Building the Kantorovich potential of three electrons on 9 sites of a face-centred cubic lattice

A finite lattice model has three electrons, at most one per site. With coordinates in units of 1/√2, the sites are A (1,1,0), B (0,2,0), C (2,2,0), D (1,0,1), E (1,2,1), F (1,1,2), G (0,2,2), H (2,2,2), J (1,3,2). The screened pair energy 100 exp(−r/2)/r is rounded to w = 61, 35, 24, 18, 15 at squared distances r² = 1, 2, 3, 4, 5. The mean occupations are ρ = A 0.2, B 0.9, C 0.1, D 0.2, E 0.2, F 0.9, G 0.2, H 0.2, J 0.1. A plan is a mixture of configurations (lists of occupied sites) with these means, and V is the least mean repulsion of any plan. No quantum state with these occupations has less.

The pair energies are
   B  C  D  E  F  G  H  J
A 61 61 61 61 35 24 24 18
B    35 24 61 24 35 18 24
C       24 61 24 18 35 24
D          35 61 24 24 15
E             61 61 61 61
F                61 61 35
G                   35 61
H                      61

Given any potential u on the sites, call a configuration's repulsion minus its sum of u its net energy. If c is the lowest of the 84 net energies, averaging gives V ≥ c + Σ u_i ρ_i. Start from the Hartree potential Σ_{j≠i} w_ij ρ_j, rounded: u = A 128, B 67, C 95, D 109, E 166, F 83, G 123, H 110, J 99. The lowest are AGH, DEG, with c = 83 − 128 − 123 − 110 = −278, so V ≥ −278 + 281.6 = 3.6.

If every lowest configuration has at most k electrons in a set S, but ρ(S) > k, raising u on S by δ gains δ(ρ(S) − k), until a fuller configuration ties. Each step scans many sets for an S with a large gain. It lists the configurations that are lowest, then one that ties with them soonest and its present net energy.
1. S = BF has ρ = 1.8 but gets none from AGH, DEG. BEF has 2 there, at 146 − 67 − 166 − 83 = −170, so δ = 108/2 = 54. Now u = (128, 121, 95, 109, 166, 137, 123, 110, 99), c = −278, V ≥ 100.8.
2. S = ABCDFG has ρ = 2.5 but gets 2 from AGH, BEF, DEG. BCF has 3 there, at 83 − 121 − 95 − 137 = −270, so δ = 8. Now u = (136, 129, 103, 117, 166, 145, 131, 110, 99), c = −294, V ≥ 104.8.
3. S = BFGH has ρ = 2.2 but gets at most 2 from AGH, BCF, BDG, BEF, DEG. BFG has 3 there, at 120 − 129 − 145 − 131 = −285, so δ = 9. Now u = (136, 138, 103, 117, 166, 154, 140, 119, 99), c = −312, V ≥ 106.6.
4. S = ABDFHJ has ρ = 2.5 but gets 2 from AGH, BCF, BDG, BEF, BFG. ABF has 3 there, at 120 − 136 − 138 − 154 = −308, so δ = 4. Now u = (140, 142, 103, 121, 166, 158, 140, 123, 103), c = −320, V ≥ 108.6.
5. S = DF has ρ = 1.1 but gets at most 1 from ABF, AGH, BCF, BDG, BDH, BEF, BFG, BFH, BFJ. BDF has 2 there, at 109 − 142 − 121 − 158 = −312, so δ = 8. Now u = (140, 142, 103, 129, 166, 166, 140, 123, 103), c = −328, V ≥ 109.4.
6. S = ACDEFGHJ has ρ = 2.1 but gets 2 from ABF, BCF, BDF, BDG, BDH, BEF, BFG, BFH, BFJ. AFG has 3 there, at 120 − 140 − 166 − 140 = −326, so δ = 2. Now u = (142, 142, 105, 131, 168, 168, 142, 125, 105), c = −332, V ≥ 109.6.

The lowest configurations can now be mixed into ρ, and such a plan attains the bound:
probability | configuration | repulsion | sum of u
0.2 | BEF | 61 + 24 + 61 = 146 | 478
0.2 | BFH | 24 + 18 + 61 = 103 | 435
0.1 | ABF | 61 + 35 + 24 = 120 | 452
0.1 | AFG | 35 + 24 + 61 = 120 | 452
0.1 | BCF | 35 + 24 + 24 = 83 | 415
0.1 | BDF | 24 + 24 + 61 = 109 | 441
0.1 | BDG | 24 + 35 + 24 = 83 | 415
0.1 | BFJ | 24 + 24 + 35 = 83 | 415
Hence V = 0.2·146 + 0.2·103 + 0.1·120 + 0.1·120 + 0.1·83 + 0.1·109 + 0.1·83 + 0.1·83 = 109.6, which is 31.44 below the mean field, Σ_{i<j} w_ij ρ_i ρ_j = 141.04. Relative to that 31.44, the gap was 337% initially, 28% after step 1, 9.5% after step 3 and 0.64% after step 5.